A four-state model of the dipole moment μ_z of ClCP, bounded by hand

ClCP is linear, in the order Cl–C–P along z. It has Cl–C = 1.65 Å and C–P = 1.55 Å. Take the Coulomb Hamiltonian Ĥ of 12 electrons (26 more are frozen) in 9 orbitals: 10σ² 3π⁴ 11σ² 4π⁴ of Hartree–Fock (RHF) in cc-pVDZ, and the lowest 3 of the 4 virtual combinations closest to the STO-3G space. A is the dipole moment μ_z, Σqz over all charges q, about the centre of nuclear charge (in D).

Keep only the RHF determinant Φ and the normalized parts 4π² → 5π² of ĤΦ, 4π → 5π of AΦ and 3π 4π → 5π² of ĤΦ. In that order, rounding defines a finite model. With rows separated by semicolons, the energy above Φ's, in 0.01 Eh, is
H = [0, 21, 0, 11; 21, 92, 1, −1; 0, 1, 53, 5; 11, −1, 5, 112],
and A = 0.035 + 0.1B, with
B = [0, 0, 80, 0; 0, −35, 97, 56; 80, 97, −17, −7; 0, 56, −7, −111].
Enclose ⟨B⟩ in the lowest eigenvector ψ of H, whose eigenvalue is E₀. Bounds are rounded outwards.

The bounds on s² and 2sΔ, and the second proof's energy U, are rounded up before they are used. Widths and the percentage come from the printed numbers.

Without its first row and column, H has Gershgorin discs that start at 92 − 1 − 1 = 90, 53 − 1 − 5 = 47 and 112 − 1 − 5 = 106. By interlacing, its second eigenvalue is at least β = 47. The discs of B give −201 ≤ B ≤ 167. A trial vector with mean energy U and variance σ² is within an angle of ψ whose sine s obeys s² ≤ σ²/(σ² + (β − U)²). If B has mean b and variance Δ² in it, splitting ψ along and across it gives b − 2sΔ − s²(b + 201) ≤ ⟨B⟩ ≤ b + 2sΔ + s²(167 − b).

Φ itself has U = b = 0, σ² = 21² + 11² = 562 and Δ² = 80² = 6400. So s² ≤ 562/(562 + 47²) ≈ 0.203, 2sΔ ≤ 72.1, and ⟨B⟩ lies in [−113, 107].

First-order perturbation theory gives (1, −21/92, 0/53, −11/112), and 20 times that rounds to v = (20, −5, 0, −2). Then v·v = 429, Hv = (−127, −38, −15, 1) and Bv = (0, 63, 1129, −58), so U = −2352/429 ≈ −5.4825, σ² = 17799/429 − U² ≈ 11.432, b = −199/429 ≈ −0.464 and Δ² = 1281974/429 − b² ≈ 2988. So s² ≤ 11.432/(11.432 + 52.483²) ≈ 0.00414, 2sΔ ≤ 7.04, and ⟨B⟩ lies in [−9, 8].

Correcting each entry but the first by its residual over H_ii − U gives (20, −5 + 65.4/97.5, 15/58.5, −2 + 10/117.5), and 5 times that rounds to v = (100, −22, 1, −10). Then v·v = 10585, Hv = (−572, 87, −19, 7) and Bv = (80, 307, 5919, −129), so U = −59203/10585 ≈ −5.593103, σ² = 335163/10585 − U² ≈ 0.38115, b = 8455/10585 ≈ 0.799 and Δ² = 35151851/10585 − b² ≈ 3320. So s² ≤ 0.38115/(0.38115 + 52.593²) ≈ 0.000138, 2sΔ ≤ 1.36, and ⟨B⟩ lies in [−0.6, 2.2].

A second proof needs no gap. If H + λB − L is positive, its mean in ψ gives λ⟨B⟩ ≥ L − E₀ ≥ L − U, with U = −5.5931 from the last v. Each L is just under the lowest eigenvalue of H + λB, found numerically, at the best of 12 round λ of each sign. For λ = 0.01 and L = −5.5921 that matrix is [5.5921, 21, 0.8, 11; 21, 97.2421, 1.97, −0.44; 0.8, 1.97, 58.4221, 4.93; 11, −0.44, 4.93, 116.4821]. Eliminating from the last row up, exactly but shown rounded, leaves [4.55331, 21.04155, 0.33443; 21.04155, 97.24044, 1.98862; 0.33443, 1.98862, 58.21344], then [4.55139, 21.03013; 21.03013, 97.1725], and finally 4.55139 − 21.03013²/97.1725 ≈ 4×10⁻⁵. All pivots are positive, so ⟨B⟩ ≥ (−5.5921 + 5.5931)/0.01 = 0.1.

For λ = −0.01 and L = −5.6126 that matrix is [5.6126, 21, −0.8, 11; 21, 97.9626, 0.03, −1.56; −0.8, 0.03, 58.7826, 5.07; 11, −1.56, 5.07, 118.7226]. Eliminating from the last row up, exactly but shown rounded, leaves [4.59342, 21.14454, −1.26975; 21.14454, 97.9421, 0.09662; −1.26975, 0.09662, 58.56609], then [4.56589, 21.14663; 21.14663, 97.94194], and finally 4.56589 − 21.14663²/97.94194 ≈ 0.0001. All pivots are positive, so ⟨B⟩ ≤ (−5.6126 + 5.5931)/(−0.01) = 1.95.

The second proof's interval is 1.5 times narrower than the first proof's best. Together they put ⟨B⟩ in [0.1, 1.95], and this model's ⟨A⟩ in [0.045, 0.23] D. Diagonalization (uncertified) gives E₀ = −5.5965, a second eigenvalue of 52.6 against β = 47, and ⟨B⟩ = 1.023, of whose size the width is 181%. With all ¹A₁ states of these orbitals, ⟨A⟩ would be 0.01; the bounds cover neither the truncation nor the rounding.